Saturation field of competing exchange on a six-coordinated trigonal net, J = (1, 1, −3)

Spins 1/2 sit on an infinite six-coordinated trigonal net. Its 3D cell has three sites (A1 to A3), and A2(0,−1,0) is A2 shifted by (0,−1,0) cells. Each cell's nine bonds form three symmetry classes:
class 1, J₁ = 1: A1–A2, A1–A3, A2–A3 (making triangles)
class 2, J₂ = 1: A1–A2(0,−1,0), A1–A3(1,0,0), A2–A3(0,0,1) (making chains)
class 3, J₃ = −3: A1–A2(1,−1,1), A1–A3(1,1,1), A2–A3(−1,1,1) (making chains)
H = Σ J Sᵢ·Sⱼ − h Σ Sᶻᵢ counts each bond once, with ħ = 1. Bound h*, the least h at which the fully polarized state is a ground state.

Bounds are rounded outwards (lower ones down, upper ones up), and a tiny safety margin can shift even round values. Gaps and percentages come from the printed bounds.

Let p₁, p₂, p₃ average the singlet projector Π = 1/4 − S·S by class, and n average ν = 1/2 − Sᶻ. A cell's energy exceeds the polarized state's by −3p₁ − 3p₂ + 9p₃ + 3hn. Since 0 ≤ Πᵢⱼ ≤ νᵢ + νⱼ, and the antiferromagnetic couplings sum to 4 at A1, h* ≤ 4.

Give a magnon, or one flipped spin, the amplitudes u = 7, −4, −4 on A1, A2, A3, changing sign with each step along the third axis. A bond's Π is then (Δu)²/2, and by class Σ(Δu)² is 2 × 11² = 242, 8² + 2 × 11² = 306 and 2 × 3² + 8² = 82. So h* ≥ (242 + 306 − 3 × 82)/(2 × 81) = 151/81 > 1.864.

Each of these optimized states lies below the polarized one for h under its entry, by interval arithmetic.
state | h* ≥
one magnon, with Bloch phases (26°, −124°, −72°) per cell | 2.889
18 unentangled spins, repeated by (1,1,−1) (1,0,1) (1,−2,−1), with n = 0.06 | 2.689
one 16-site and one 2-site cluster, repeated by (1,1,−1) (1,0,1) (1,−2,−1), with n = 0.07 | 2.691
one 16-site and one 2-site cluster joined by three 4-site and two 3-site gates, repeated by (1,1,−1) (1,0,1) (1,−2,−1), with n = 0.07 | 2.691
A search for compact bound states of two, three or four magnons found none that beats one magnon.

Spread the coefficients of −3p₁ − 3p₂ + 9p₃ + 3hn over a cluster to make an operator W, perhaps with added terms whose weights cancel over equivalent places. If W ≥ 0, then summing its symmetry copies shows that no state lies below the polarized one, so h* ≤ h. Here are five of 46 clusters tried with tuned weights, each the best trade-off of bound and simplicity in its size range, except V, picked as a weaker contrast:
I, A1 with five of its six neighbours: A1, A3, A2, A2(0,−1,0), A2(1,−1,1), A3(1,1,1)
II, a hexagon with two of its 22 neighbours: A1, A2, A1(0,1,0), A3(0,1,0), A2(1,0,−1), A3(1,0,0), A3, A2(0,1,0)
III, a hexagon with four of its 24 neighbours: A1, A2(0,−1,0), A1(−1,0,−1), A3(0,1,0), A2(1,0,−1), A3(1,0,0), A3, A2, A1(0,1,0), A2(1,0,0)
IV, a hexagon with six of its 22 neighbours: A1, A2, A1(0,1,0), A3(0,1,0), A1(−1,0,−1), A2(0,−1,0), A3, A2(0,1,0), A3(1,0,0), A2(1,0,−1), A3(0,0,1), A1(−1,1,0)
V, a class-1 triangle with nine of its twelve neighbours: A1, A2, A3, A1(−1,0,0), A2(0,−1,0), A3(0,0,1), A1(0,1,0), A2(0,0,−1), A3(1,0,0), A1(−1,1,−1), A2(1,−1,−1), A3(1,1,1)
The table has the best h at which a search by Newton's method certified each, to 0.001, with the number of free weights in brackets.
cluster | sites | equal weights | tuned weights | added pair terms | added three-site terms | gap relative to 2.889 | seconds
I | 6 | 5.071 | 3.501 (8) | 3.501 (14) | 3.501 (16) | 21% | 0.7
II | 8 | 4.439 | 3.442 (14) | 3.364 (32) | 3.364 (50) | 16% | 1
III | 10 | 5.963 | 3.106 (18) | 3.106 (58) | 3.106 (120) | 7.5% | 24
IV | 12 | 5.555 | 3.106 (23) | 3.085 (81) | not run | 6.8% | 15
V | 12 | 5.555 | 3.501 (4) | 3.364 (8) | not run | 16% | 5

At h = 3.51, number the sites of I from 1 to 6 and share out these weights evenly:
Π, class 1, total −3: −1 over 1–2; −1 over 1–3; −1 over 2–3
Π, class 2, total −3: −3 over 1–4
Π, class 3, total 9: 4.5 over 1–5; 4.5 over 1–6
ν, total 10.53: 4.51 over 1; 1.51 over 2; 1.5 over 3; 3.01 over 4; 0 over 5; 0 over 6
With 1 to 6 flipped spins, W's lowest levels are 0.0033, 0.33, 1.1, 2.1, 4.8, 11. Interval Cholesky factorization proves W ≥ 0.0033 outside the polarized state, where it vanishes, so h* ≤ 3.51. The table's 3.501 comes from a separate certificate at that h, with the weights tuned to seven decimals.

The best upper bound is the table's entry for IV with added pair terms, whose certificate isn't printed. So 2.889 ≤ h* ≤ 3.085. Cluster IV closes 82% of the distance from 4 to 2.889. No state tried beats the single magnon's 2.889, but the bounds leave room for one.